Where are the electrons of Tl⁺?

The thallium ion Tl⁺ has 80 electrons and a fixed nucleus, with H = Σᵢ(−½∇ᵢ² − 81/rᵢ) + W (continuum, nonrelativistic, atomic units), where W sums 1/rᵢⱼ over 3160 pairs. Let n count the electrons within R of the nucleus. Bound ⟨n⟩ in an exact ground state, of energy E, for R = 0.025, 0.086, 0.24, 0.74 and 2.8 bohr.

Bounds are rounded outwards (lower ones down, upper ones up). The gap and percentages come from the printed numbers.

The Hartree–Fock determinant [Xe] 4f¹⁴ 5d¹⁰ 6s² ¹S gives E ≤ −18961. So for any number t, a lower bound L on H + tn gives, in the ground state, t⟨n⟩ ≥ L − E ≥ L + 18961. Smearing the 80 electrons to Gaussians of width s lowers their repulsion, and their difference from a screening charge (charges q shaped like exp(−r²/a²)) has a positive Coulomb energy. Dropping that square gives Onsager's inequality W ≥ Σᵢu(rᵢ) − D, with u(r) = maxₛ[Σq erf(r/√(a² + s²))/r − 1/(√(2π)s)] and D = ΣΣqq′/√(π(a² + a′²)). That leaves independent electrons, whose lowest levels we add up. At t = 0, (q, a) = (3.9, 0.027), (15.6, 0.1), (35.2, 0.32), (24.3, 0.95) gives D ≤ 7504.69 (the unrounded sum of self-energies near 225, 971, 1545, 248 and cross terms near 663, 482, 113, 1848, 448, 963). At a few radii, with one term for each Gaussian and the smeared electron's self-energy last, adding the terms as rounded:

r | best s | u(r) | screened charge 81 − ru
0.01 | 0.014 | 140 + 174 + 124 + 29 − 28 = 439 | 76.6
0.03 | 0.018 | 105 + 168 + 124 + 29 − 22 = 404 | 68.9
0.1 | 0.038 | 38.9 + 127.0 + 119.4 + 28.7 − 10.5 = 303.5 | 50.7
0.3 | 0.089 | 13.0 + 51.9 + 93.7 + 27.8 − 4.5 = 181.9 | 26.4
1 | 0.31 | 3.90 + 15.60 + 35.15 + 20.48 − 1.29 = 73.84 | 7.2
3 | 1.2 | 1.30 + 5.20 + 11.73 + 8.05 − 0.33 = 25.95 | 3.2

Lower bounds on the filled levels of −½∇² − 81/r + u are 1s² −2857.15, 2s² −484.58, 2p⁶ −468.04, 3s² −116.82, 3p⁶ −108.60, 3d¹⁰ −92.85, 4s² −26.55, 4p⁶ −22.88, 4d¹⁰ −16.01, 4f¹⁴ −6.69, 5s² −4.88, 5p⁶ −3.63, 5d¹⁰ −1.57, 6s² −1.00, so E ≥ −11798.82 − 7504.69 ≥ −19304. That gap, 343 or 1.8% of the upper bound's size, gets divided by t, so t can't be small, while a large t distorts the atom.

The term tn is a barrier of radius R for t > 0, which bounds the count from below, and a well for t < 0, which bounds it from above. The screening is refitted each time. The table has the best t tried from a round series, and, if that gives information, a smaller and a larger one.

R | t | L | count
0.025 | 700 | −17963 | ≥ 1.4
0.025 | 1500 | −16609 | ≥ 1.5
0.025 | 3000 | −14706 | ≥ 1.4
0.025 | −700 | −20802 | ≤ 2.7
0.025 | −1500 | −22752 | ≤ 2.6
0.025 | −3000 | −27432 | ≤ 2.9
0.086 | 150 | −17876 | ≥ 7.2
0.086 | 300 | −16611 | ≥ 7.8
0.086 | 700 | −14287 | ≥ 6.6
0.086 | −150 | −20907 | ≤ 13.0
0.086 | −300 | −22727 | ≤ 12.6
0.086 | −700 | −28767 | ≤ 14.1
0.24 | 50 | −17933 | ≥ 20.5
0.24 | 100 | −16699 | ≥ 22.6
0.24 | 200 | −14927 | ≥ 20.1
0.24 | −50 | −20834 | ≤ 37.5
0.24 | −100 | −22599 | ≤ 36.4
0.24 | −200 | −26795 | ≤ 39.2
0.74 | 15 | −18433 | ≥ 35.2
0.74 | 30 | −17684 | ≥ 42.5
0.74 | 70 | −16178 | ≥ 39.7
0.74 | −20 | −20593 | ≤ 81.6 (no information)
0.74 | −50 | −22810 | ≤ 77.0
0.74 | −100 | −26715 | ≤ 77.6
2.8 | 15 | −18277 | ≥ 45.6
2.8 | 30 | −17412 | ≥ 51.6
2.8 | 70 | −15602 | ≥ 47.9
2.8 | −700 | −75302 | ≤ 80.5 (no information)

For the barrier of height 300 and radius 0.086, (q, a) = (3.4, 0.026), (16, 0.12), (35.1, 0.33), (24.5, 1) gives D ≤ 6923.34 and, per electron, the lower bounds 1s² −2599.73, 2s² −348.31, 2p⁶ −294.86, 3s² −94.34, 3d¹⁰ −84.57, 3p⁶ −84.24, 4s² −22.38, 4p⁶ −18.87, 4d¹⁰ −14.72, 4f¹⁴ −9.43, 5s² −4.28, 5p⁶ −3.14, 5d¹⁰ −1.60, 6s² −0.94, so H + tn ≥ −9687.54 − 6923.34 ≥ −16611. Hence ⟨n⟩ ≥ (−16611 + 18961)/300 ≥ 7.8. Keeping the screening of t = 0 would give only 7.6.

For the well of depth 300 and radius 0.086, (q, a) = (3, 0.023), (17, 0.079), (31.5, 0.29), (27.3, 0.82) gives D ≤ 8283.42 and, per electron, the lower bounds 1s² −3107.93, 2p⁶ −682.89, 2s² −667.55, 3d¹⁰ −129.84, 3s² −128.30, 3p⁶ −118.99, 4s² −27.86, 4p⁶ −24.11, 4d¹⁰ −21.97, 5s² −4.66, 4f¹⁴ −3.88, 5p⁶ −3.40, 5d¹⁰ −1.92, 6s² −1.03, so H + tn ≥ −14442.62 − 8283.42 ≥ −22727. Hence ⟨n⟩ ≤ (−22727 + 18961)/(−300) ≤ 12.6. Keeping the screening of t = 0 would give only 12.8.

Taking the best rows, and that the count lies between 0 and 80:

R | subshells with ⟨r⟩ < R | determinant's count | certified count | enclosed charge 81 − ⟨n⟩
0.025 | 1s | 2.0 | 1.5 to 2.6 | 78.4 to 79.5
0.086 | 1s 2s 2p | 10.0 | 7.8 to 12.6 | 68.4 to 73.2
0.24 | 1s 2s 2p 3s 3p 3d | 28.3 | 22.6 to 36.4 | 44.6 to 58.4
0.74 | 1s 2s 2p 3s 3p 3d 4s 4p 4d 4f | 60.1 | 42.5 to 77.0 | 4.0 to 38.5
2.8 | 1s 2s 2p 3s 3p 3d 4s 4p 4d 4f 5s 5p 5d | 78.9 | 51.6 to 80.0 | 1.0 to 29.4

The intervals span 55%, 48%, 49%, 57% and 36% of the determinant's counts. On average at most 28.4 electrons lie beyond 2.8 bohr.